The order of the low levels of BLiH⁷⁺ (line with spacings R and 3R/2, R = 0.8 bohr)

Two electrons move in the continuum around fixed nuclei: B, H and Li lie on a line in that order, with spacings R and 3R/2, where R = 0.8. In atomic units Ĥ = h₁ + h₂ + 1/r₁₂, with h = −∇²/2 − 5/r_B − 1/r_H − 3/r_Li. Energies omit the nuclear repulsion, 5/0.8 + 3/1.2 + 15/2 = 16.25. The point group is C∞v, of whose rotations about the z axis only multiples of 45° are used to sort the states. Levels are numbered 1¹Σ⁺, 2¹Σ⁺, … in each sector. How much of their order can be proved?

Bounds are rounded outwards (lower ones down, upper ones up). Gaps come from the printed numbers.

The states of h below −1.95 are counted by the eigenvalues above 1 of its Birman–Schwinger kernel. Expanding that in 1950 Sturmians, with a bound on the rest, shows that eigenvalue number 29 is at most 0.97, so there are only 28: 10×σ + 5×π + 3×δ + φ. Gaussian orbitals |i⟩ approximate those, and 3×π + 6×σ + δ more allow for correlation. Bounds on their residuals prove h ≥ Σ eᵢ|i⟩⟨i| − 1.95(1 − P), where P projects on all 42. These are the main ones used below, with their radius about the centre of charge, their mean inverse distance from each kind of centre (which shows where they sit) and their e:

orbital | √⟨r²⟩ | ⟨1/r_B⟩ | ⟨1/r_H⟩ | ⟨1/r_Li⟩ | e
1σ | 0.816 | 4.99 | 1.28 | 0.50 | −15.278
2σ | 1.20 | 0.64 | 1.11 | 2.59 | −8.050
3σ | 0.938 | 1.29 | 1.83 | 1.27 | −6.660
1π | 1.14 | 1.30 | 1.05 | 0.54 | −5.604
4σ | 1.6 | 1.33 | 0.76 | 0.41 | −5.015
2π | 1.5 | 0.70 | 0.79 | 0.86 | −4.080
5σ | 1.8 | 0.66 | 0.83 | 0.72 | −3.648
6σ | 1.5 | 0.87 | 0.89 | 1.00 | −3.493

Without repulsion a configuration has its bare energy, the sum of its e. A state with an electron outside P is only known to lie above −15.278 − 1.95 = −17.228, a ceiling on every bound from these orbitals. Bazley's projection restores part of the repulsion: by Cauchy–Schwarz, 1/r₁₂ is at least the operator that is (Q r₁₂ Q)⁻¹ on a set Q of configurations and 0 elsewhere, so that replacement lowers every level. Here Q holds all 1764 products, and the true Ĥ in the same space gives upper bounds (18 s). Each gap is relative to the level's distance below the one-electron ion at −15.270.

level | leading configuration (uncertified) | its bare energy | lower | upper | gap
1¹Σ⁺ | (1σ)² 98% | −15.278 − 15.278 = −30.556 | −27.860 | −27.570 | 2.4%
1³Σ⁺ | 1σ 2σ 98% | −15.278 − 8.050 = −23.328 | −22.743 | −22.726 | 0.23%
2¹Σ⁺ | 1σ 2σ 97% | −15.278 − 8.050 = −23.328 | −22.733 | −22.713 | 0.27%
2³Σ⁺ | 1σ 3σ 97% | −15.278 − 6.660 = −21.938 | −20.905 | −20.879 | 0.46%
3¹Σ⁺ | 1σ 3σ 95% | −15.278 − 6.660 = −21.938 | −20.745 | −20.678 | 1.2%
1³Π | 1σ 1π 96% | −15.278 − 5.604 = −20.882 | −19.803 | −19.774 | 0.64%
1¹Π | 1σ 1π 92% | −15.278 − 5.604 = −20.882 | −19.715 | −19.665 | 1.1%
3³Σ⁺ | 1σ 4σ 97% | −15.278 − 5.015 = −20.293 | −19.295 | −19.265 | 0.75%
4¹Σ⁺ | 1σ 4σ 94% | −15.278 − 5.015 = −20.293 | −19.180 | −19.106 | 1.9%
2³Π | 1σ 2π 94% | −15.278 − 4.080 = −19.358 | −18.711 | −18.686 | 0.73%
2¹Π | 1σ 2π 90% | −15.278 − 4.080 = −19.358 | −18.679 | −18.641 | 1.1%
4³Σ⁺ | 1σ 5σ 81% | −15.278 − 3.648 = −18.926 | −18.381 | −18.365 | 0.52%
5¹Σ⁺ | 1σ 5σ 80% | −15.278 − 3.648 = −18.926 | −18.371 | −18.350 | 0.68%
5³Σ⁺ | 1σ 6σ 85% | −15.278 − 3.493 = −18.771 | −18.046 | −18.003 | 1.6%

The same calculation puts every other level at −17.974 or above, so exactly 5·1 + 2·2 + 5·3 + 2·6 = 36 states lie lower, counting each level's spin and spatial degeneracy. The proved order is 1¹Σ⁺ < {1³Σ⁺, 2¹Σ⁺} < 2³Σ⁺ < 3¹Σ⁺ < 1³Π < 1¹Π < 3³Σ⁺ < 4¹Σ⁺ < 2³Π < 2¹Π < {4³Σ⁺, 5¹Σ⁺} < 5³Σ⁺, with overlapping enclosures in braces.

Separate Temple–Lehmann bounds with correlated Gaussians narrow 1¹Σ⁺ to [−27.5844211, −27.5843750], 1³Σ⁺ to [−22.727518, −22.727365] and 1³Π to [−19.77961, −19.77812].

Where one configuration makes up at least half of both a triplet and a singlet of the same symmetry, the best of these enclosures test Hund's rule. The means are those of the pure configuration in each spin:

configuration | levels | ⟨r₁₂⟩ | ⟨1/r₁₂⟩ | singlet − triplet | lower level
1σ 2σ | 1³Σ⁺, 2¹Σ⁺ | 1.82, 1.81 | 0.615, 0.645 | [−0.005635, 0.014518] | undecided
1σ 3σ | 2³Σ⁺, 3¹Σ⁺ | 1.21, 1.16 | 1.06, 1.29 | [0.134, 0.227] | triplet
1σ 1π | 1³Π, 1¹Π | 1.03, 0.976 | 1.17, 1.36 | [0.06312, 0.11461] | triplet
1σ 4σ | 3³Σ⁺, 4¹Σ⁺ | 1.12, 1.09 | 1.06, 1.28 | [0.085, 0.189] | triplet
1σ 2π | 2³Π, 2¹Π | 1.82, 1.81 | 0.670, 0.710 | [0.007, 0.070] | triplet
1σ 5σ | 4³Σ⁺, 5¹Σ⁺ | 1.95, 1.95 | 0.646, 0.666 | [−0.006, 0.031] | undecided